Free energy of the spin-½ XYZ model on the ruby lattice with two types of bond at T = 16

The infinite ruby lattice has sites A to F in each cell (x,y). With a bare letter meaning cell 0, the bonds of type 1 are the translates of A–D(−1,0), A–E(0,−1), B–D, B–F(0,−1), C–E and C–F(−1,0); those of type 2 are the translates of A–B, A–C, B–C, D–E, D–F and E–F. Each site has Pauli matrices X, Y, Z, and H is the sum of XᵢXⱼ − 2 YᵢYⱼ + 3 ZᵢZⱼ over bonds of type 1 and 2 XᵢXⱼ − 4 YᵢYⱼ + 6 ZᵢZⱼ over bonds of type 2. Bound f = −T ln tr e^(−H/T) per site.

Bounds are rounded outwards (lower ones down, upper ones up). Gaps and their scale Δ come from the printed numbers, and Δ is rounded up.

Cover the lattice with copies of a tile of N sites. The product of their Gibbs states gives Nf ≤ −T ln tr e^(−H_tile/T) + ⟨cut bonds⟩ (Gibbs–Bogoliubov). For a lower bound, put bonds related by H's symmetries in one class, and divide each coupling in the tile by the share of its class that the tiles keep. H is then the mean of that tiling's symmetric images, and as f is concave in H, Nf is at least the scaled tile's free energy.

The tile 1 = A, 2 = B, 3 = C, 4 = D, 5 = E, 6 = F has the trace e^(1.94) + e^(1.93) + e^(1.57) + e^(1.56) + e^(1.43) + … ≈ 111.305, and the cut bonds average zero, so f ≤ −12.5660. Scaling 2–4, 3–5 by 3 makes the trace e^(2.62) + e^(2.55) + e^(2.28) + e^(2.11) + e^(2.05) + … ≈ 156.757, so f ≥ −13.4792.

Now order the sites by y, then x, then letter. Give each a shield, a few earlier sites, and let h be its bonds to earlier sites. By strong subadditivity, f is at least the mean over sites of ⟨h⟩ − T[S(site and shield) − S(shield)]. Each term alone is at least −T ln λmax(R), where R is e^(−h/T) traced over the site.
A has the earlier neighbours D(−1,0), E(0,−1), and R has eigenvalues 2.000, 2.072, 2.151, 2.199. Its shield then grows by F(−1,0), F(0,−1).
B has the earlier neighbours A, F(0,−1), and R has eigenvalues 2.048, 2.187, 2.350, 2.448. Its shield then grows by F(−1,0), E(1,−1).
C has the earlier neighbours B, A, F(−1,0), and R has eigenvalues 2.052 (×2), 2.270 (×2), 2.495 (×2), 3.103 (×2). Its shield then grows by E(1,−1).
D has the earlier neighbour B, and R = 2.052. Its shield then grows by C, E(1,−1), F(1,−1).
E has the earlier neighbours D, C, and R has eigenvalues 2.048, 2.187, 2.350, 2.448. Its shield then grows by F(1,−1), E(1,−1).
F has the earlier neighbours E, D, and R has eigenvalues 2.000, 2.270, 2.605, 2.806. Its shield then grows by F(1,−1), E(1,−1).
So −(8/3) ln(2.199 × 2.448 × 3.103 × 2.052 × 2.448 × 2.806) gives f ≥ −14.57. The Markov entropy decomposition instead minimizes that mean over density matrices that agree wherever their images under H's symmetries overlap, with shields grown to k sites. Its gap to the best tiling's f ≤ −12.5660 is given relative to Δ = 1.77, the most that the best lower bound lets f lie below −T ln 2.
k | unknown averages | f ≥ | gap/Δ | time
1 | 36 | −13.0947 | 30% | 0.2 s
2 | 36 | −12.9807 | 23% | 0.3 s
3 | 159 | −12.8716 | 17% | 0.6 s
4 | 504 | −12.8552 | 16% | 2 s

These are some uncertified averages in the density matrices that attain those bounds.
average | k = 1 | k = 2 | k = 4
⟨XX⟩ on A, D(−1,0) | −0.028 | −0.032 | −0.037
⟨YY⟩ on A, D(−1,0) | 0.179 | 0.139 | 0.117
⟨ZZ⟩ on A, D(−1,0) | −0.249 | −0.241 | −0.181
⟨XX⟩ on A, B | −0.025 | −0.027 | −0.029
⟨YY⟩ on A, B | 0.240 | 0.244 | 0.244
⟨ZZ⟩ on A, B | −0.225 | −0.219 | −0.215
⟨ZZ⟩ on D(−1,0), E(0,−1) | 0.659 | 0.717 | 0.037
⟨ZZ⟩ on A, F(0,−1) | 0.544 | 0.142 | 0.078
⟨ZZ⟩ on B, F(−1,0) | −0.002 | 0.417 | 0.034

With translations as the only lattice symmetry, k = 3 gives −12.9417. For comparison, the high-temperature series −T ln 2 − 35T⁻¹ + (322/3)T⁻² + (2507/6)T⁻³ is no bound. It is set beside the bounds on f here.
T | k = 3 ≥ | tiles ≤ | series
64 | −44.883 | −44.809 | −44.880
32 | −23.171 | −23.021 | −23.157
16 | −12.872 | −12.566 | −12.757
8 | −8.466 | −7.855 | −7.427
4 | −7.021 | −5.982 | 1.714